Zero-point energy of ⁷⁵As⁷⁹Br from local energies

The ³Σ⁻ state of ⁷⁵As⁷⁹Br, not rotating and with electron spin ignored, is modelled in cm⁻¹ on the whole line by

H = −0.8597 d²/dx² + V, V = 27690y² − 600y³ + 1100y⁴, y = 1 − e⁻ˣ < 1.

Here x = 1.4(r − 2.321) for a bond length r in Å, and the reduced mass 38.434 u gives the kinetic coefficient K = 0.8597. V was fitted to CCSD(T)/def2-TZVPP energies from 2.12 to 2.62 Å (rms error 0.5 cm⁻¹ about its unrounded minimum) and made to keep a single well outside that range; the rounded numbers define H.

Enclose the lowest eigenvalue E₀, and test the spectroscopic formulas for ⁷⁵As⁷⁹Br against it. All claims are about this model, not about experiment.

Bounds, including any figure marked "at least", are rounded outwards (lower ones down, upper ones up). Slacks and percentages come from the printed numbers.

Expanding, V = 27690(x² − 1.022x³ + 0.6556x⁴ + …). Perturbation theory then gives levels Y₀₀ + ωₑ(v + ½) − ωₑxₑ(v + ½)², with ωₑ = 2√(0.8597·27690) = 308.5779837, ωₑxₑ = 0.8371714 and Dunham's constant Y₀₀ = 0.0150473.

A Morse curve D(y − η)² has levels (2v + 1)√(KD)(1 − η) − K(v + ½)². With D = 27612.6 and η = 2.2×10⁻⁵, V minus that curve is about −1.336×10⁻⁵ + 1.215y + 77.4y² − 600y³ + 1100y⁴, which is at least −0.005 (lowest at y = −0.007). So

E₀ ≥ √(0.8597·27612.6)·0.999978 − 0.8597/4 − 0.005 ≥ 153.84.

For A = d/dx + W(y), H = K A†A + U with U = V − KW² + K(1 − y)dW/dy, so E₀ ≥ min U. A linear W repeats the Morse comparison. A term wy² in W would cancel the −600y³ at w ≈ −1.94, and keeps U bounded below for |w| < √(1100/0.8597) = 35.8. Take

W = −0.51083 + 179.494y − 1.94y²,
U ≈ 154.0867 + 0.00674y − 6.265y² − 1.273y³ + 1097y⁴.

U has minima 154.0775 at y = −0.053 and 154.0779 at y = 0.054, so E₀ ≥ 154.077. That removes 93% of the Morse bound's slack. It is still 0.018 under the best upper bound below, 154.0946842. In an uncertified grid solution the discarded K⟨A†A⟩ accounts for under 10⁻⁵ cm⁻¹, and the rest is the mean of U above the bound.

From above, take φ = exp(−178.98x − 179.5e⁻ˣ). Integrating by parts, 359⟨yⁿ⁺¹⟩ = (1.04 − n)⟨yⁿ⟩ + n⟨yⁿ⁻¹⟩, so ⟨y⟩ = 0.002897, ⟨y²⟩ = 0.00278583810, ⟨y³⟩ = 8.6893×10⁻⁶ and ⟨y⁴⟩ = 2.32325×10⁻⁵. The kinetic energy is 0.8597·178.98/2, and

E₀ ≤ ⟨H⟩ ≈ 76.9345530 + 77.1398570 − 0.0052136 + 0.0255558, at most 154.094753.

The local energy Hφ/φ ≈ 154.084 + 6.173y − 9.749y² − 600y³ + 1100y⁴ has variance σ² = 0.058393. Also V ≥ 27600y², which puts E₁ above 460.1. Temple's inequality, E₀ ≥ ⟨H⟩ − σ²/(E₁ − ⟨H⟩), then lowers ⟨H⟩ by 0.058393/(460.1 − 154.094753) ≈ 0.0001908, to E₀ ≥ 154.094561.

Now multiply φ by a polynomial F(y). Any positive ψ gives Barta's bound E₀ ≥ min Hψ/ψ, which is the factorization with W = −ψ′/ψ; a linear program chooses F for it. Temple's bound uses the F of lowest energy (Ritz's). Each slack is the distance below 154.0946842, relative to the anharmonic shift |E₀ − ωₑ/2| = 0.194.

degree ≤ | Barta | slack | Temple | slack | Ritz (upper) | time
0 | 144.70 | 4840% | 154.094561 | 0.064% | 154.094753 | 200 ms
2 | 153.74 | 183% | 154.09457 | 0.059% | 154.094737 | 400 ms
4 | 154.081 | 7.1% | 154.0946840 | 0.00010% | 154.0946842 | 500 ms
6 | 154.094635 | 0.025% | 154.0946841 | 5.2×10⁻⁵% | 154.0946842 | 1.6 s
8 | 154.0946828 | 0.00072% | 154.0946841 | 5.2×10⁻⁵% | 154.0946842 | 1.3 s

Barta's certificate for degree ≤ 4 is F = 1 − 0.00916y − 0.002y² + 0.648y³ + 0.27y⁴. Its local energy dips to 154.0816 at y = −0.052 and 154.0819 at y = 0.050, while φ has an rms width of 0.053 in y. Sturm's theorem shows that neither F nor (H − 154.081)(Fφ)/φ has a root with y ≤ 1.

Barta's bound passes Temple's for φ alone at degree 6. For ⁷⁵As⁷⁹Br the best enclosure is 154.0946841 ≤ E₀ ≤ 154.0946842 cm⁻¹. Hence ωₑ/2 = 154.289 is too high by at least 0.19, ωₑ/2 − ωₑxₑ/4 = 154.0797 is too low by at least 0.014 and ωₑ/2 − ωₑxₑ/4 + Y₀₀ = 154.0947463 is too high by at least 6.2×10⁻⁵.

Gaps and ratios use the printed bounds unless stated. Intermediate decimals and uncertified values are each rounded from full precision. The final lower bound is the table's at degree 6, and the worked certificates are lower rungs.